Hydrogen in a hard sphere with a rhombic field

In atomic units and without spin, H = ½p² − 1/r + 0.05(x² − y²) in the continuum ball r < 4, with ψ = 0 at its wall. Enclose E, the lowest level with L_z ≡ 1 mod 2, even parity in y and odd parity in z. Levels are counted within that sector.

Bounds are rounded outwards (lower ones and floors down, upper ones up). Gaps come from the printed numbers.

Split off U = 0.05(x² − y²), which is at least −0.8 in the ball. The rest separates, and local energies bound its first levels:
level | orbital (m) | at least | with U = −0.8
1 | 3d (1) | 0.6213 | −0.1787
2 | 5g (1) | 1.7299 | 0.9299
3 | 5g (3) | 1.7299 | 0.9299
4 | 4d (1) | 2.0684 | 1.2684
5 | 7i (1) | 3.1156 | 2.3156

Try f = r²(4 − r)Y(2, 1), where Y(ℓ, m) are normalized spherical harmonics with Condon–Shortley signs, taken real and going as cos mφ.
  (x² − y²)Y(2, 1) = r²[(2/7)Y(2, 1) + (√42/21)Y(4, 3) − (√6/21)Y(4, 1)], and ⟨r²⟩ = 448/55.
With ⟨½p²⟩ = 9/8 and ⟨1/r⟩ = 3/8, E ≤ 1.125 − 0.375 + 32/275 ≤ 0.8664, and the variance is 0.6396. Temple's bound E ≥ ⟨H⟩ − variance/(ρ − ⟨H⟩) needs a floor ρ under level 2 but above ⟨H⟩, and 0.9299 is one.

To raise it, replace U by sU − 0.8(1 − s), so that every level rises with s. A floor ρ for one level then stays valid at larger s. There, each negative root of (H − ρ)v = μ(H − ρ)²v in a basis gives a floor ρ + 1/μ for one of the levels below (Lehmann). With 168 polynomials, and each s chosen beforehand from their Ritz values:
s | floor used | new floors, from level 1 | seconds, given the matrices
1 | 2.3156 for level 5 | 0.7021, 1.6671, 1.8661, 2.1650 | 0.01
With ρ = 1.6671 as the floor for level 2, the single function f gives E ≥ 0.86636 − 0.6396/0.8007 ≥ 0.06. Four orthogonal functions, each normalized, do better:
function | row of H | row of H² | coefficient
r²(4 − r)Y(2, 1) | 0.8664, 0.5397, 0.1338, 0 | 1.39018, 3.40351, 0.45931, 0.25426 | 30
r²(4 − r)(r − 14/5)Y(2, 1) | 0.5397, 2.6567, 0.0830, 0.1026 | 3.40351, 14.14266, 0.63725, 1.10541 | −7
r⁴(4 − r)Y(4, 3) | 0.1338, 0.0830, 2.1125, 1.1461 | 0.45931, 0.63725, 8.00394, 16.74136 | −4
r⁴(4 − r)(r − 22/7)Y(4, 3) | 0, 0.1026, 1.1461, 5.2216 | 0.25426, 1.10541, 16.74136, 60.68854 | 1
That mixture has ⟨H⟩ ≈ 684.2167/966 ≈ 0.7083, ⟨H²⟩ ≈ 494.7303/966 ≈ 0.51214 and variance 0.0105, so 0.697 ≤ E ≤ 0.709.

Lehmann's lower bound is Temple's for the best mixture. Here it and Ritz's upper bound use polynomials in r, x, y and z that vanish at the wall, and Δ ≈ 0.965 is the distance to level 2.
degree | functions | Lehmann from 0.9299 | Lehmann from 1.6671 | Ritz | gap/Δ | seconds, given the matrices
3 | 1 | −10 | 0.06 | 0.87 | 0.84 | 0.003
4 | 2 | 0.60 | 0.694 | 0.717 | 0.024 | 0.004
5 | 5 | 0.655 | 0.6993 | 0.7064 | 0.0074 | 0.003
6 | 8 | 0.6986 | 0.70184 | 0.70238 | 5.6e-4 | 0.003
7 | 14 | 0.7011 | 0.702140 | 0.702241 | 1.0e-4 | 0.003
9 | 30 | 0.7021883 | 0.70219541 | 0.70219604 | 6.5e-7 | 0.004

The best function has ⟨x² − y²⟩ ≈ 1.34 (f has 2.33), and its largest weights are 0.9883 on Y(2, 1), 0.0108 on Y(4, 3), 8.0e-4 on Y(4, 1), 5.0e-5 on Y(6, 5) and 1.9e-6 on Y(6, 1) (uncertified).

Scaling the applied field:
factor | steps in s | level 2's floor before | after | lower | upper
0.1 | 0 | 1.6499 | 1.6499 | 0.630669 | 0.630670
0.3 | 1 | 1.4899 | 1.7142 | 0.648477 | 0.648478
0.7 | 1 | 1.1699 | 1.6890 | 0.680819 | 0.680820
1 | 1 | 0.9299 | 1.6671 | 0.702195 | 0.702197
1.3 | 2 | 0.6899 | 1.6431 | 0.721051 | 0.721052